How the window between the bounds grows with the basis

Example 1: PCl at 1.97 Å (triplet)

PCl, with its nuclei 1.97 Å apart along z. We keep 12 electrons in the localized ROHF orbitals of each of several basis sets, and freeze 20 core electrons.

In each case H is the Hamiltonian in those orbitals, defined by its integrals rounded to doubles, and E₀ is its lowest triplet energy, in that finite basis and not the continuum. Energies are in millihartree, measured from that case's Hartree–Fock energy as printed. Hartree–Fock means the solution that our iterations reach, which need not be the lowest. Bounds are proved, rounding errors included, and other numbers are only computed. The bounds are rounded outwards, and the windows between them come from the printed numbers, as do percentages. A solve can stop short of its optimum, usually by under 0.1 millihartree, so two solves of the same program can differ slightly.

A lower bound L comes from a semidefinite program that writes H − L as a sum of squares, plus terms that vanish at this electron number and spin. The P, Q and G conditions supply the squares O†O in which O is a sum of terms a_p a_q (P), of terms a†_p a†_q (Q), or of terms a†_p a_q and a constant (G). The T2′ condition supplies (C + u)†(C + u) + (C + v)(C + v)†, whose three-body parts cancel. Here C is a sum of cubic terms a†_p a_q a_r, and u and v are sums of single annihilators. We take the state with S_z = S, and use the terms of T2′ that change S_z by ½. The dual program minimizes the energy over one- and two-electron density matrices that give the vanishing terms a zero mean and no allowed square a negative one. No real state need have these relaxed density matrices. A square's mean is a quadratic form in its coefficients, so each condition says that this form's matrix has no negative eigenvalue. To write it, we normal-order the terms with respect to Hartree–Fock, and count distinct products of spin-orbital operators as orthonormal.

In the tables of lower bounds, each row adds its own conditions to P, Q and G. Some rows restrict the index triples pqr of C, but not u and v. Occupied means filled or half filled in Hartree–Fock, and outer orbitals are the empty ones beyond the valence shells. Before the bound comes the lowest eigenvalue of the added matrix at the relaxed density matrices of P, Q and G, in thousandths. A negative eigenvalue is a violation, and any above −0.05 is shown as 0.

Upper bounds come from selected-CI trial states of up to about 2 million determinants. For each state we try two or more choices of orbitals and starting point, suggested by a rough solve with T2′ in full, and keep the most promising. The number in brackets after each upper bound is the state's second-order perturbation correction, which estimates how far the bound is from the truth, unless the search has missed a lower state. Where a second-order correction has too many terms to sum, we estimate it from a random sample of them. After the rough solve, each solve starts near the trial state's density matrices or from an earlier solution, so a relaxed value that hardly affects the lower bound can stay too close to the trial state's. To gauge the correlation, we look at some of the strongest pair excitations, which move both electrons of a filled orbital i to an empty one a. Each couples to Hartree–Fock by K = (ia|ia) and lies Δ above it, so mixing in that one alone changes the energy by Δ/2 − √(Δ²/4 + K²).

3-21G has 16 orbitals. They are 5 filled, 2 half filled, 1 empty valence and 8 outer, and the Hartree–Fock energy is −796.27648 hartree.
Pair excitations: σ(P–Cl) → σ*(P–Cl) has K = 98 and Δ = 1411, which give −6.8; py(Cl) → outer py(Cl) has K = 76 and Δ = 1945, which give −3.0.
The trial state has 0.096 electrons in the empty orbitals, and gives E₀ ≤ −90.60 (−0.02).
conditions | T2′ triples | lowest eigenvalue | E₀ ≥ | window | electrons in empty orbitals
P, Q and G alone | 0 | – | −113.77 | 23.17 | 0.130
T2′ with a repeated index | 736 | −6.3 | −110.35 | 19.75 | 0.128
T2′ with p occupied | 1792 | −17.8 | −99.68 | 9.08 | 0.117
T2′ with at least one index occupied | 3367 | −19.6 | −91.43 | 0.83 | 0.099
T2′ with no outer index | 512 | −6.7 | −112.34 | 21.74 | 0.129
T2′ in full | 4096 | −19.7 | −91.12 | 0.52 | 0.098

cc-pVDZ has 26 orbitals. They are 5 filled, 2 half filled, 1 empty valence and 18 outer, and the Hartree–Fock energy is −800.23086 hartree.
Pair excitations: σ(P–Cl) → σ*(P–Cl) has K = 91 and Δ = 1461, which give −5.6; py(Cl) → outer dxy(Cl) has K = 84 and Δ = 2143, which give −3.3.
The trial state has 0.221 electrons in the empty orbitals, and gives E₀ ≤ −249.16 (−1.1).
conditions | T2′ triples | lowest eigenvalue | E₀ ≥ | window | electrons in empty orbitals
P, Q and G alone | 0 | – | −328.46 | 79.30 | 0.323
T2′ with a repeated index | 1976 | −16.1 | −321.47 | 72.31 | 0.315
T2′ with p occupied | 4732 | −43.9 | −290.30 | 41.14 | 0.306
T2′ with at least one index occupied | 10717 | −47.4 | −254.83 | 5.67 | 0.241
T2′ with no outer index | 512 | −10.7 | −326.63 | 77.47 | 0.321
T2′ in full | 17576 | −47.7 | −252.57 | 3.41 | 0.233

6-311G has 32 orbitals. They are 5 filled, 2 half filled, 1 empty valence and 24 outer, and the Hartree–Fock energy is −800.17679 hartree.
Pair excitations: σ(P–Cl) → σ*(P–Cl) has K = 97 and Δ = 1409, which give −6.6; s(P) → σ*(P–Cl) has K = 60 and Δ = 1234, which give −2.9.
The trial state has 0.100 electrons in the empty orbitals, and gives E₀ ≤ −97.54 (−0.05).
conditions | T2′ triples | lowest eigenvalue | E₀ ≥ | window | electrons in empty orbitals
P, Q and G alone | 0 | – | −122.12 | 24.58 | 0.138
T2′ with a repeated index | 3008 | −5.8 | −119.21 | 21.67 | 0.136
T2′ with p occupied | 7168 | −18.0 | −108.62 | 11.08 | 0.124
T2′ with at least one index occupied | 17143 | −19.7 | −98.92 | 1.38 | 0.104
T2′ with no outer index | 512 | −6.2 | −120.80 | 23.26 | 0.137
T2′ in full | 32768 | −19.8 | −98.09 | 0.55 | 0.102

aug-cc-pVDZ has 44 orbitals. They are 5 filled, 2 half filled, 1 empty valence and 36 outer, and the Hartree–Fock energy is −800.23523 hartree.
Pair excitations: σ(P–Cl) → σ*(P–Cl) has K = 91 and Δ = 1467, which give −5.6; py(Cl) → outer dxy(Cl) has K = 81 and Δ = 1799, which give −3.6.
The trial state has 0.249 electrons in the empty orbitals, and gives E₀ ≤ −265.34 (−4.2).
conditions | T2′ triples | lowest eigenvalue | E₀ ≥ | window | electrons in empty orbitals
P, Q and G alone | 0 | – | −349.54 | 84.20 | 0.374
T2′ with a repeated index | 5720 | −14.8 | −344.75 | 79.41 | 0.369
T2′ with p occupied | 13552 | −47.3 | −311.06 | 45.72 | 0.353
T2′ with at least one index occupied | 34531 | −50.8 | −275.01 | 9.67 | 0.283
T2′ with no outer index | 512 | −10.1 | −348.22 | 82.88 | 0.373
T2′ in full | 85184 | −51.2 | −271.80 | 6.46 | 0.272

def2-TZVP has 64 orbitals. They are 5 filled, 2 half filled, 1 empty valence and 56 outer, and the Hartree–Fock energy is −800.24807 hartree.
Pair excitations: σ(P–Cl) → σ*(P–Cl) has K = 90 and Δ = 1475, which give −5.5; py(Cl) → outer dxy(Cl) has K = 78 and Δ = 1593, which give −3.8.
The trial state has 0.281 electrons in the empty orbitals, and gives E₀ ≤ −328.48 (−9.4).
conditions | T2′ triples | lowest eigenvalue | E₀ ≥ | window | electrons in empty orbitals
P, Q and G alone | 0 | – | −420.45 | 91.97 | 0.421
T2′ with a repeated index | 12160 | −14.7 | −417.64 | 89.16 | 0.418
T2′ with p occupied | 28672 | −48.6 | −386.68 | 58.20 | 0.404
T2′ with at least one index occupied | 76951 | −52.0 | −347.98 | 19.50 | 0.340
T2′ with no outer index | 512 | −9.2 | −419.74 | 91.26 | 0.421
T2′ in full | 262144 | −52.5 | −342.56 | 14.08 | 0.322

Last, some of the windows as shares of the correlation energy, which we estimate as the trial energy plus its second-order correction. The Hartree–Fock solution that we measure it from is the one that our iterations reach, and need not be the lowest.
basis | electrons | orbitals | correlation energy | P, Q and G alone | T2′ with at least one index occupied | T2′ in full
3-21G | 12 | 16 | −90.62 | 26% | 0.9% | 0.6%
cc-pVDZ | 12 | 26 | −250.26 | 32% | 2.3% | 1.4%
6-311G | 12 | 32 | −97.59 | 25% | 1.4% | 0.6%
aug-cc-pVDZ | 12 | 44 | −269.54 | 31% | 3.6% | 2.4%
def2-TZVP | 12 | 64 | −337.88 | 27% | 5.8% | 4.2%
By that estimate, most of the narrowest window is due to the lower bound for 3-21G, cc-pVDZ and 6-311G, and to the trial state for aug-cc-pVDZ and def2-TZVP.

Example 2: H₂B···F···H with F 1.64 Å from B and 1.57 Å from H5 (doublet)

The definitions and methods carry over from above, with every symbol now referring to this example.

The reacting complex H₂B···F···H, with F 1.64 Å from B and 1.57 Å from H5, in a straight line. Its nuclei are fixed at these points, in Å:
F 0 0 −0.651
B 0 0 0.989
H3 0 1.008 1.571
H4 0 −1.008 1.571
H5 0 0 −2.221
We keep 13 electrons in the localized ROHF orbitals of each of several basis sets, and freeze 4 core electrons.

In each case H is the Hamiltonian in those orbitals, defined by its integrals rounded to doubles, and E₀ is its lowest doublet energy, in that finite basis and not the continuum. Energies are in millihartree, measured from that case's Hartree–Fock energy as printed.

STO-3G has 11 orbitals. They are 6 filled, 1 half filled and 4 empty valence, and the Hartree–Fock energy is −123.97691 hartree.
Pair excitations: σ(F–B) → σ*(F–B) has K = 188 and Δ = 1505, which give −23.1; σ(B–H4) → σ*(B–H4) has K = 151 and Δ = 1719, which give −13.2.
The trial state has 0.161 electrons in the empty orbitals, and gives E₀ ≤ −92.76 (0.00).
conditions | T2′ triples | lowest eigenvalue | E₀ ≥ | window | electrons in empty orbitals
P, Q and G alone | 0 | – | −112.93 | 20.17 | 0.212
T2′ with a repeated index | 341 | −13.5 | −103.76 | 11.00 | 0.191
T2′ with at least two indices occupied | 931 | −12.1 | −97.82 | 5.06 | 0.187
T2′ with at least one index occupied | 1267 | −22.2 | −93.63 | 0.87 | 0.167
T2′ in full | 1331 | −22.7 | −93.31 | 0.55 | 0.164

6-31G has 22 orbitals. They are 6 filled, 1 half filled, 4 empty valence and 11 outer, and the Hartree–Fock energy is −125.71728 hartree.
Pair excitations: σ(F–B) → σ*(F–B) has K = 151 and Δ = 1739, which give −13.0; σ(B–H4) → σ*(B–H4) has K = 143 and Δ = 1660, which give −12.2.
The trial state has 0.163 electrons in the empty orbitals, and gives E₀ ≤ −201.31 (−0.11).
conditions | T2′ triples | lowest eigenvalue | E₀ ≥ | window | electrons in empty orbitals
P, Q and G alone | 0 | – | −239.14 | 37.83 | 0.236
T2′ with a repeated index | 1408 | −15.8 | −232.91 | 31.60 | 0.220
T2′ with at least two indices occupied | 2548 | −16.5 | −217.92 | 16.61 | 0.218
T2′ with at least one index occupied | 7273 | −27.9 | −203.78 | 2.47 | 0.174
T2′ with no outer index | 1331 | −21.5 | −231.20 | 29.89 | 0.215
T2′ in full | 10648 | −28.3 | −202.57 | 1.26 | 0.168

6-31+G has 30 orbitals. They are 6 filled, 1 half filled, 4 empty valence and 19 outer, and the Hartree–Fock energy is −125.72678 hartree.
Pair excitations: σ(F–B) → σ*(F–B) has K = 149 and Δ = 1768, which give −12.5; σ(B–H4) → σ*(B–H4) has K = 143 and Δ = 1657, which give −12.3.
The trial state has 0.171 electrons in the empty orbitals, and gives E₀ ≤ −207.67 (−0.26).
conditions | T2′ triples | lowest eigenvalue | E₀ ≥ | window | electrons in empty orbitals
P, Q and G alone | 0 | – | −246.87 | 39.20 | 0.247
T2′ with a repeated index | 2640 | −14.9 | −241.45 | 33.78 | 0.234
T2′ with at least two indices occupied | 3724 | −17.0 | −226.06 | 18.39 | 0.232
T2′ with at least one index occupied | 14833 | −28.2 | −210.47 | 2.80 | 0.183
T2′ with no outer index | 1331 | −20.6 | −239.98 | 32.31 | 0.230
T2′ in full | 27000 | −28.6 | −209.05 | 1.38 | 0.177

6-31G* has 32 orbitals. They are 6 filled, 1 half filled, 4 empty valence and 21 outer, and the Hartree–Fock energy is −125.73824 hartree.
Pair excitations: σ(F–B) → σ*(F–B) has K = 149 and Δ = 1777, which give −12.4; σ(B–H3) → σ*(B–H3) has K = 140 and Δ = 1669, which give −11.7.
The trial state has 0.189 electrons in the empty orbitals, and gives E₀ ≤ −274.25 (−1.2).
conditions | T2′ triples | lowest eigenvalue | E₀ ≥ | window | electrons in empty orbitals
P, Q and G alone | 0 | – | −335.80 | 61.55 | 0.283
T2′ with a repeated index | 3008 | −11.3 | −328.84 | 54.59 | 0.268
T2′ with at least two indices occupied | 4018 | −16.9 | −302.95 | 28.70 | 0.265
T2′ with at least one index occupied | 17143 | −25.9 | −279.17 | 4.92 | 0.207
T2′ with no outer index | 1331 | −15.0 | −331.72 | 57.47 | 0.269
T2′ in full | 32768 | −26.5 | −277.05 | 2.80 | 0.199

6-311G has 33 orbitals. They are 6 filled, 1 half filled, 4 empty valence and 22 outer, and the Hartree–Fock energy is −125.75691 hartree.
Pair excitations: σ(F–B) → σ*(F–B) has K = 150 and Δ = 1749, which give −12.8; σ(B–H3) → σ*(B–H3) has K = 143 and Δ = 1645, which give −12.3.
The trial state has 0.169 electrons in the empty orbitals, and gives E₀ ≤ −218.55 (−0.47).
conditions | T2′ triples | lowest eigenvalue | E₀ ≥ | window | electrons in empty orbitals
P, Q and G alone | 0 | – | −261.37 | 42.82 | 0.249
T2′ with a repeated index | 3201 | −15.2 | −255.18 | 36.63 | 0.234
T2′ with at least two indices occupied | 4165 | −17.1 | −239.27 | 20.72 | 0.232
T2′ with at least one index occupied | 18361 | −28.8 | −221.82 | 3.27 | 0.182
T2′ with no outer index | 1331 | −21.2 | −253.99 | 35.44 | 0.230
T2′ in full | 35937 | −29.2 | −220.07 | 1.52 | 0.176

cc-pVDZ has 41 orbitals. They are 6 filled, 1 half filled, 4 empty valence and 30 outer, and the Hartree–Fock energy is −125.75055 hartree.
Pair excitations: σ(F–B) → σ*(F–B) has K = 149 and Δ = 1780, which give −12.4; σ(B–H4) → σ*(B–H4) has K = 135 and Δ = 1625, which give −11.1.
The trial state has 0.204 electrons in the empty orbitals, and gives E₀ ≤ −307.72 (−2.3).
conditions | T2′ triples | lowest eigenvalue | E₀ ≥ | window | electrons in empty orbitals
P, Q and G alone | 0 | – | −375.24 | 67.52 | 0.305
T2′ with a repeated index | 4961 | −9.9 | −369.29 | 61.57 | 0.291
T2′ with at least two indices occupied | 5341 | −17.3 | −339.59 | 31.87 | 0.287
T2′ with at least one index occupied | 29617 | −27.8 | −313.86 | 6.14 | 0.225
T2′ with no outer index | 1331 | −13.8 | −372.33 | 64.61 | 0.294
T2′ in full | 68921 | −28.4 | −311.61 | 3.89 | 0.217

Last, some of the windows as shares of the correlation energy, which we estimate as the trial energy plus its second-order correction. The Hartree–Fock solution that we measure it from is the one that our iterations reach, and need not be the lowest.
basis | electrons | orbitals | correlation energy | P, Q and G alone | T2′ with at least two indices occupied | T2′ in full
STO-3G | 13 | 11 | −92.76 | 22% | 5.5% | 0.6%
6-31G | 13 | 22 | −201.42 | 19% | 8.2% | 0.6%
6-31+G | 13 | 30 | −207.93 | 19% | 8.8% | 0.7%
6-31G* | 13 | 32 | −275.45 | 22% | 10% | 1.0%
6-311G | 13 | 33 | −219.02 | 20% | 9.5% | 0.7%
cc-pVDZ | 13 | 41 | −310.02 | 22% | 10% | 1.3%
By that estimate, most of the narrowest window is due to the lower bound for STO-3G, 6-31G, 6-31+G, 6-31G* and 6-311G, and to the trial state for cc-pVDZ.

Example 3: AlB at 2.50 Å (triplet)

The definitions and methods carry over from above, with every symbol now referring to this example.

AlB, with its nuclei 2.50 Å apart along z. We keep 6 electrons in the localized ROHF orbitals of each of several basis sets, and freeze 12 core electrons.

In each case H is the Hamiltonian in those orbitals, defined by its integrals rounded to doubles, and E₀ is its lowest triplet energy, in that finite basis and not the continuum. Energies are in millihartree, measured from that case's Hartree–Fock energy as printed. Where a solve falls just short of another with the same or fewer conditions, we may give the higher bound for both.

STO-3G has 8 orbitals. They are 2 filled, 2 half filled and 4 empty valence, and the Hartree–Fock energy is −263.09873 hartree.
Pair excitations: s(Al) → p(Al) has K = 94 and Δ = 634, which give −13.6; s(Al) → p′(Al) has K = 92 and Δ = 666, which give −12.5.
The trial state has 0.212 electrons in the empty orbitals, and gives E₀ ≤ −69.45 (0.00).
conditions | T2′ triples | lowest eigenvalue | E₀ ≥ | window | electrons in empty orbitals
P, Q and G alone | 0 | – | −95.70 | 26.25 | 0.812
T2′ with p empty and q and r occupied, or the reverse | 128 | −3.9 | −95.64 | 26.19 | 0.817
T2′ with p occupied | 256 | −41.2 | −84.77 | 15.32 | 0.784
T2′ in full | 512 | −62.1 | −72.08 | 2.63 | 0.721

6-31G has 16 orbitals. They are 2 filled, 2 half filled, 4 empty valence and 8 outer, and the Hartree–Fock energy is −266.37597 hartree.
Pair excitations: σ(Al–B) → pz(B) has K = 90 and Δ = 609, which give −13.0; s(Al) → σ*(Al–B) has K = 62 and Δ = 615, which give −6.2.
The trial state has 1.212 electrons in the empty orbitals, and gives E₀ ≤ −118.80 (0.00).
conditions | T2′ triples | lowest eigenvalue | E₀ ≥ | window | electrons in empty orbitals
P, Q and G alone | 0 | – | −146.42 | 27.62 | 1.113
T2′ with p empty and q and r occupied, or the reverse | 768 | −10.7 | −145.99 | 27.19 | 1.132
T2′ with p occupied | 1024 | −42.0 | −138.84 | 20.04 | 1.125
T2′ with at most one outer index | 2048 | −71.0 | −124.33 | 5.53 | 1.219
T2′ in full | 4096 | −71.2 | −121.71 | 2.91 | 1.216

6-31+G has 24 orbitals. They are 2 filled, 2 half filled, 4 empty valence and 16 outer, and the Hartree–Fock energy is −266.38260 hartree.
Pair excitations: σ(Al–B) → pz(B) has K = 88 and Δ = 610, which give −12.4; s(Al) → σ*(Al–B) has K = 61 and Δ = 617, which give −6.0.
The trial state has 1.211 electrons in the empty orbitals, and gives E₀ ≤ −118.88 (0.00).
conditions | T2′ triples | lowest eigenvalue | E₀ ≥ | window | electrons in empty orbitals
P, Q and G alone | 0 | – | −145.39 | 26.51 | 1.131
T2′ with p empty and q and r occupied, or the reverse | 1920 | −10.1 | −144.99 | 26.11 | 1.149
T2′ with p occupied | 2304 | −40.0 | −138.24 | 19.36 | 1.144
T2′ with at most one outer index | 3584 | −67.9 | −124.49 | 5.61 | 1.230
T2′ in full | 13824 | −68.1 | −121.48 | 2.60 | 1.221

6-31G* has 26 orbitals. They are 2 filled, 2 half filled, 4 empty valence and 18 outer, and the Hartree–Fock energy is −266.38177 hartree.
Pair excitations: σ(Al–B) → pz(B) has K = 92 and Δ = 610, which give −13.6; s(Al) → σ*(Al–B) has K = 61 and Δ = 618, which give −6.0.
The trial state has 1.229 electrons in the empty orbitals, and gives E₀ ≤ −153.21 (−0.01).
conditions | T2′ triples | lowest eigenvalue | E₀ ≥ | window | electrons in empty orbitals
P, Q and G alone | 0 | – | −177.63 | 24.42 | 1.165
T2′ with p empty and q and r occupied, or the reverse | 2288 | −3.6 | −177.63 | 24.42 | 1.165
T2′ with p occupied | 2704 | −37.6 | −172.92 | 19.71 | 1.183
T2′ with at most one outer index | 3968 | −56.0 | −159.54 | 6.33 | 1.247
T2′ in full | 17576 | −56.4 | −155.36 | 2.15 | 1.235

def2-TZVP has 62 orbitals. They are 2 filled, 2 half filled, 4 empty valence and 54 outer, and the Hartree–Fock energy is −266.41425 hartree.
Pair excitations: σ(Al–B) → pz(B) has K = 91 and Δ = 606, which give −13.4; s(Al) → σ*(Al–B) has K = 61 and Δ = 622, which give −5.9.
The trial state has 1.246 electrons in the empty orbitals, and gives E₀ ≤ −170.72 (−0.11).
conditions | T2′ triples | lowest eigenvalue | E₀ ≥ | window | electrons in empty orbitals
P, Q and G alone | 0 | – | −193.88 | 23.16 | 1.177
T2′ with p empty and q and r occupied, or the reverse | 14384 | −3.8 | −193.85 | 23.13 | 1.177
T2′ with p occupied | 15376 | −36.1 | −190.19 | 19.47 | 1.199
T2′ with at most one outer index | 10880 | −50.6 | −178.78 | 8.06 | 1.268
T2′ in full | 238328 | −57.1 | −172.62 | 1.90 | 1.255

Last, some of the windows as shares of the correlation energy, which we estimate as the trial energy plus its second-order correction. The Hartree–Fock solution that we measure it from is the one that our iterations reach, and need not be the lowest.
basis | electrons | orbitals | correlation energy | P, Q and G alone | T2′ with p occupied | T2′ in full
STO-3G | 6 | 8 | −69.45 | 38% | 22% | 3.8%
6-31G | 6 | 16 | −118.80 | 23% | 17% | 2.4%
6-31+G | 6 | 24 | −118.88 | 22% | 16% | 2.2%
6-31G* | 6 | 26 | −153.22 | 16% | 13% | 1.4%
def2-TZVP | 6 | 62 | −170.83 | 14% | 11% | 1.1%
By that estimate, most of the narrowest window is due to the lower bound in every case.